The order of the low levels of He₃H⁵⁺ (60° rhombus, R = 1.25 bohr)

Two electrons move in the continuum around fixed nuclei: He(1), He(2), H and He(3) go round a rhombus of side R, whose angle at He(1) is 60°, where R = 1.25. In atomic units Ĥ = h₁ + h₂ + 1/r₁₂, with h = −∇²/2 − 2/r_He(1) − 2/r_He(2) − 1/r_H − 2/r_He(3). Energies omit the nuclear repulsion, 2·2/1.25 + 3·4/1.25 + 2/2.165 ≈ 13.724. The point group is C2v, with He(1) at (0, 0, 0.93), He(2) at (0, 0.63, −0.15), H at (0, 0, −1.24) and He(3) at (0, −0.63, −0.15). Levels are numbered 1¹A₁, 2¹A₁, … in each sector. How much of their order can be proved?

Bounds are rounded outwards (lower ones down, upper ones up). Gaps come from the printed numbers.

The states of h below −1.26 are counted by the eigenvalues above 1 of its Birman–Schwinger kernel. Expanding that in 2024 Sturmians, with a bound on the rest, shows that eigenvalue number 29 is at most 0.965, so there are only 28: 12×a₁ + 7×b₂ + 6×b₁ + 3×a₂. Gaussian orbitals |i⟩ approximate those, and 2×b₁ + 4×a₁ + 2×b₂ + a₂ more allow for correlation. Bounds on their residuals prove h ≥ Σ eᵢ|i⟩⟨i| − 1.26(1 − P), where P projects on all 37. These are the main ones used below, with their radius about the centre of charge, their mean inverse distance from each kind of centre (which shows where they sit) and their e:

orbital | √⟨r²⟩ | ⟨1/r_He(1)⟩ | ⟨1/r_He(2)⟩ | ⟨1/r_H⟩ | e
1a₁ | 0.839 | 1.19 | 1.42 | 0.77 | −6.699
1b₂ | 1.02 | 0.78 | 1.57 | 0.73 | −5.010
2a₁ | 1.14 | 1.79 | 0.95 | 0.77 | −4.994
1b₁ | 1.33 | 0.77 | 0.84 | 0.64 | −3.621
3a₁ | 1.5 | 0.74 | 0.85 | 1.35 | −3.412
4a₁ | 1.8 | 0.68 | 0.71 | 0.55 | −2.855

Without repulsion a configuration has its bare energy, the sum of its e. A state with an electron outside P is only known to lie above −6.699 − 1.26 = −7.959, a ceiling on every bound from these orbitals. Bazley's projection restores part of the repulsion: by Cauchy–Schwarz, 1/r₁₂ is at least the operator that is (Q r₁₂ Q)⁻¹ on a set Q of configurations and 0 elsewhere, so that replacement lowers every level. Here Q holds all 1369 products, and the true Ĥ in the same space gives upper bounds (52 s). Each gap is relative to the level's distance below the one-electron ion at −6.696.

level | leading configuration (uncertified) | its bare energy | lower | upper | gap
1¹A₁ | (1a₁)² 98% | −6.699 − 6.699 = −13.398 | −12.337 | −12.281 | 1.0%
1³A₁ | 1a₁ 2a₁ over 99% | −6.699 − 4.994 = −11.693 | −10.965 | −10.942 | 0.54%
1³B₂ | 1a₁ 1b₂ over 99% | −6.699 − 5.010 = −11.709 | −10.954 | −10.933 | 0.50%
2¹A₁ | 1a₁ 2a₁ 96% | −6.699 − 4.994 = −11.693 | −10.661 | −10.575 | 2.2%
1¹B₂ | 1a₁ 1b₂ 95% | −6.699 − 5.010 = −11.709 | −10.563 | −10.473 | 2.4%
1³B₁ | 1a₁ 1b₁ 99% | −6.699 − 3.621 = −10.320 | −9.618 | −9.600 | 0.62%
1¹B₁ | 1a₁ 1b₁ 97% | −6.699 − 3.621 = −10.320 | −9.490 | −9.448 | 1.5%
2³A₁ | 1a₁ 3a₁ 98% | −6.699 − 3.412 = −10.111 | −9.461 | −9.438 | 0.84%
3¹A₁ | 1a₁ 3a₁ 74% | −6.699 − 3.412 = −10.111 | −9.460 | −9.432 | 1.0%
2³B₂ | 1b₂ 2a₁ over 99% | −5.010 − 4.994 = −10.004 | −9.281 | −9.255 | 1.0%
2¹B₂ | 1b₂ 2a₁ 86% | −5.010 − 4.994 = −10.004 | −9.219 | −9.175 | 1.8%
4¹A₁ | 1a₁ 4a₁ 36% | −6.699 − 2.855 = −9.554 | −9.069 | −8.998 | 3.1%
5¹A₁ | (2a₁)² 51% | −4.994 − 4.994 = −9.988 | −9.015 | −8.923 | 4.1%
3³A₁ | 1a₁ 4a₁ 97% | −6.699 − 2.855 = −9.554 | −8.972 | −8.952 | 0.89%

The same calculation puts every other level at −8.867 or above, so exactly 8·1 + 6·3 = 26 states lie lower, counting each level's spin and spatial degeneracy. The proved order is 1¹A₁ < {1³A₁, 1³B₂} < 2¹A₁ < 1¹B₂ < 1³B₁ < {1¹B₁, 2³A₁, 3¹A₁} < 2³B₂ < 2¹B₂ < {4¹A₁, 5¹A₁, 3³A₁}, with chains of overlapping enclosures in braces. Within braces, 4¹A₁ lies below 3³A₁.

Separate Temple–Lehmann bounds with correlated Gaussians narrow 1¹A₁ to [−12.2862747, −12.2862204], 1³A₁ to [−10.9442997, −10.9442028], 1³B₂ to [−10.9351196, −10.9350600] and 2¹A₁ to [−10.58627, −10.58573]. That sharpens the order to 1¹A₁ < 1³A₁ < 1³B₂ < 2¹A₁ < 1¹B₂ < 1³B₁ < {1¹B₁, 2³A₁, 3¹A₁} < 2³B₂ < 2¹B₂ < {4¹A₁, 5¹A₁, 3³A₁}. Within braces, 4¹A₁ lies below 3³A₁.

Where one configuration makes up at least half of both a triplet and a singlet of the same symmetry, the best of these enclosures test Hund's rule. The means are those of the pure configuration in each spin:

configuration | levels | ⟨r₁₂⟩ | ⟨1/r₁₂⟩ | singlet − triplet | lower level
1a₁ 2a₁ | 1³A₁, 2¹A₁ | 1.49, 1.09 | 0.760, 1.21 | [0.3579328, 0.3585697] | triplet
1a₁ 1b₂ | 1³B₂, 1¹B₂ | 1.44, 0.996 | 0.785, 1.35 | [0.3720600, 0.4621196] | triplet
1a₁ 1b₁ | 1³B₁, 1¹B₁ | 1.56, 1.36 | 0.740, 0.940 | [0.110, 0.170] | triplet
1a₁ 3a₁ | 2³A₁, 3¹A₁ | 1.67, 1.62 | 0.690, 0.840 | [−0.022, 0.029] | undecided
1b₂ 2a₁ | 2³B₂, 2¹B₂ | 1.50, 1.42 | 0.758, 0.905 | [0.036, 0.106] | triplet